Ground-state phase diagram of the hard-core lattice gas on the square-octagon lattice

The infinite square-octagon lattice consists of the integer points (x, y) with exactly one coordinate divisible by 3, with metric R² = x² + y². Each site has an occupation n = 0 or 1, and H = Σ V nᵢnⱼ − Σ μ nᵢ, counting each pair once, with couplings labelled by symmetry class. No two particles may form a pair of class 1 or 2.

class | R² | example | pairs per site
1 | 1 | (1,0) to (2,0) | 1/2
2 | 2 | (1,0) to (0,1) | 1
3 | 4 | (−1,0) to (1,0) | 1/2
4 | 5 | (2,0) to (0,1) | 2

Bound the ground-state energy per site, E₀, for all real V₃, V₄ and μ.

With spatial averages θ = ⟨n⟩ and P = ⟨nᵢnⱼ⟩, the energy per site is E = −μθ + (1/2)V₃P₃ + 2V₄P₄. An inequality that holds in every state of a small cluster can be averaged over all the cluster's symmetry images. That makes it a linear constraint on these moments in any configuration, periodic or not. Below, a, b, c, … are the values on a cluster's sites, in order, and brackets give the classes of their pairs.

On the pair a (−1,0), b (1,0) [in class 3], L₁ = ⟨a(1−b)⟩ = θ − P₃ ≥ 0.
On the triangle a (−1,0), b (1,0), c (0,2) [ab in class 3; ac, bc in 4], the integer N = a+b−c has ⟨N⟩ = θ and ⟨N²⟩ = 3θ + 2P₃ − 4P₄, so N(N−1) ≥ 0 gives L₂ = θ + P₃ − 2P₄ ≥ 0.
On (1,0), (2,0), (0,1) [ab, ac excluded; bc in 4], (a+b+c−1)(a+b+c−2) ≥ 0 gives L₃ = 1 − 3θ + P₄ ≥ 0.
On the square a (0,−1), b (−1,0), c (1,0), d (0,1) [ab, ac, bd, cd excluded; ad, bc in 3], N = a+b+c+d has ⟨N⟩ = 4θ and ⟨N²⟩ = 4θ + 4P₃, so (N−1)(N−2) ≥ 0 gives L₄ = 1 − 4θ + 2P₃ ≥ 0.
On a (1,0), b (2,0), c (0,1), d (3,1), e (0,2), f (1,3) [ab, ac, bd, ce, ef excluded; ad, ae, bc, cf in 4; be, df in a further class 5, with R² = 8], L₅ = ⟨bcf + ad(1−f) + f(1−a)(1−b)(1−d) + (1−a)(1−b)(1−c)(1−e)(1−f)⟩ = 1 − 4θ + 4P₄ ≥ 0.

These, with the obvious P₃ ≥ 0 and P₄ ≥ 0, enclose a polytope with 7 vertices. As E is linear, its least value at a vertex bounds E₀ from below.

vertex | k with Lₖ = 0 | θ | P₃ | P₄ | E
I | 4, 5 | 1/4 | 0 | 0 | −μ/4
II | 1, 2 | 0 | 0 | 0 | 0
III | 1, 2, 3, 4 | 1/2 | 1/2 | 1/2 | (V₃ + 4V₄ − 2μ)/4
IV | 3, 4, 5 | 3/8 | 1/4 | 1/8 | (V₃ + 2V₄ − 3μ)/8
V | 1, 5 | 1/4 | 1/4 | 0 | (V₃ − 2μ)/8
VI | 2, 4 | 1/4 | 0 | 1/8 | (V₄ − μ)/4
VII | 1, 3, 5 | 3/8 | 3/8 | 1/8 | (3V₃ + 4V₄ − 6μ)/16

Periodic structures realize these:
I: particles only where x ≡ 2 mod 3 (4-site cell).
II: the empty lattice.
III: particles only where 3x + y ≡ 0, 1, 5 mod 6 (8-site cell).
IV: particles only where 2x + 3y ≡ 0, 4 mod 6 (8-site cell).
V: particles only where 3x + y ≡ 1, 5 mod 6 (8-site cell).
VI: particles only at (−1,0), (0,2), with periods (3,3), (3,−3) (8-site cell).
VII: particles only at (0,−1), (3,−1), (0,1), (3,1), (−1,3), (1,3), with periods (6,0), (0,6) (16-site cell).

As all 7 are realized, the bound is always exact. A realized vertex is a ground state wherever no adjacent vertex (in brackets) is lower:
I: μ ≥ 0 (II), V₃ + 2V₄ ≥ μ (IV), V₃ ≥ 0 (V), V₄ ≥ 0 (VI).
II: μ ≤ 0 (I), V₃ + 4V₄ ≥ 2μ (III), V₃ ≥ 2μ (V), V₄ ≥ μ (VI).
III: 2μ ≥ V₃ + 4V₄ (II), μ ≥ V₃ + 6V₄ (IV), μ ≥ V₃ + 3V₄ (VI), 2μ ≥ V₃ + 12V₄ (VII).
IV: μ ≥ V₃ + 2V₄ (I), V₃ + 6V₄ ≥ μ (III), V₃ ≥ 0 (VII).
V: V₃ ≤ 0 (I), 2μ ≥ V₃ (II), V₃ + 4V₄ ≥ 2μ (VII).
VI: V₄ ≤ 0 (I), μ ≥ V₄ (II), V₃ + 3V₄ ≥ μ (III).
VII: V₃ + 12V₄ ≥ 2μ (III), V₃ ≤ 0 (IV), 2μ ≥ V₃ + 4V₄ (V).

The last table starts from the box in which each moment has its own range, and admits the Lₖ by cluster size. It counts the region's vertices and those that a structure realizes. The searches whose results were kept took 0.06 s, with candidate clusters and inequalities already listed.

inequalities | vertices | realized | relative volume
none | 8 | 1 | 102
up to 2 sites | 6 | 1 | 51.2
up to 3 sites | 5 | 2 | 1.52
up to 4 sites | 6 | 4 | 1.10
up to 6 sites | 7 | 7 | 1.00